Casimir bounds for Ni₃Fe as a centred triangle

Site 1 is Fe³⁺ (s = 5/2); sites 2, 3, 4 are Ni²⁺ (s = 1). H = Σ J Sᵢ·Sⱼ over 6 bonds (model values, cm⁻¹):
J = 20 on 1–2, 1–3, 1–4
J = 8 on 2–3, 2–4, 3–4
Bound E₀, the lowest of its 162 energies, by splitting H into solvable pieces.

Bounds are rounded outwards (lower ones down, upper ones up). Gaps come from the printed bounds.

If H is a sum of pieces, E₀ is at least the sum of their lowest eigenvalues. S(A) sums the spins on the sites A, so S(A)² = Σ s(s+1) + 2Σ Sᵢ·Sⱼ. Two such spins of sizes a and b, coupled to c (written a ⊗ b → c), have S(A)·S(B) = [c(c+1) − a(a+1) − b(b+1)]/2. Images are under the 6 symmetries generated by (3 4) and (2 3).

Minimizing each bond, E₀ ≥ −3×20×1×(5/2 + 1) − 3×8×1×(1 + 1) = −258. That would need S₂·S(1,3,4) = −3.5 − 2×2 = −7.5, below its minimum −5.5.

A star is a site with some of its neighbours. A linear program shares the couplings among stars:
  16 S₁·S(2,3,4) ≥ −16×(5/2)×(3 + 1) = −160
  4 S₂·S(1,3,4) ≥ −4×1×(9/2 + 1) = −22; likewise S₃·S(1,2,4) and S₄·S(1,2,3)
Pairs in several pieces get their full J: 16 + 4 = 20 on 1–2; 2×4 = 8 on 2–3 (and pairs equivalent by symmetry). So E₀ ≥ −160 − 3×22 = −226. No weights do better: ⟨Sᵢ·Sⱼ⟩ = −10/3 on 1–2, 1–3, 1–4; −13/12 on 2–3, 2–4, 3–4 obeys all such inequalities at this energy. But it makes S(1,2,3,4)² = 14.75 + 2×(−3×10/3 − 3×13/12) = −11.75, below its minimum 0.75.

Adding triangles and tetrahedra:
  12 S₁·S(2,3,4) ≥ −12×(5/2)×(3 + 1) = −120
  4 S(1,2,3,4)² ≥ 4×(1/2)×(3/2) = 3
Pairs in several pieces get their full J: 12 + 8 = 20 on 1–2. Subtract the squares' s(s+1) terms, 4×8.75 + 12×2 = 59. So E₀ ≥ −120 + 3 − 59 = −176.

Any state's mean energy bounds E₀ from above. A collinear state with 2, 3, 4 down frustrates 2–3, 2–4, 3–4 and gives −3×50 + 3×8 = −126. In a coupled state Sᵢ acts as gᵢS(A) (projection theorem), with g = 1 at first. Joining A to B adds the energy K times the product S(A)·S(B), where K = Σ J gᵢgⱼ over the bonds between them:
  Align S(2,3,4) to 3: g = 1/3, inner bonds 3×8×1 = 24.
  S₁ with S(2,3,4), 5/2 ⊗ 3 → 1/2: product (0.75 − 8.75 − 12)/2 = −10, K = 3×20×(1/3) = 20, energy −200.
So E₀ ≤ 24 − 200 = −176, with S = 1/2.

method | certified E₀ | relative gap to −176.00
6 bonds | ≥ −258.00 | 47%
+ 16 stars | ≥ −226.00 | 28%
+ 5 triangles and tetrahedra | ≥ −176.00 | 0
SDP, ⟨O†O⟩ ≥ 0 for O linear in the spins (2 moments, <0.1 s) | ≥ −203.00 | 15%
SDP, O quadratic (8 moments, <0.1 s) | ≥ −176.0001 | <0.001%
collinear | ≤ −126.00 | 28%
coupled | ≤ −176.00 | 0

The bounds meet: E₀ = −176 cm⁻¹ exactly, and the coupled state minimizes every piece of the last split at once.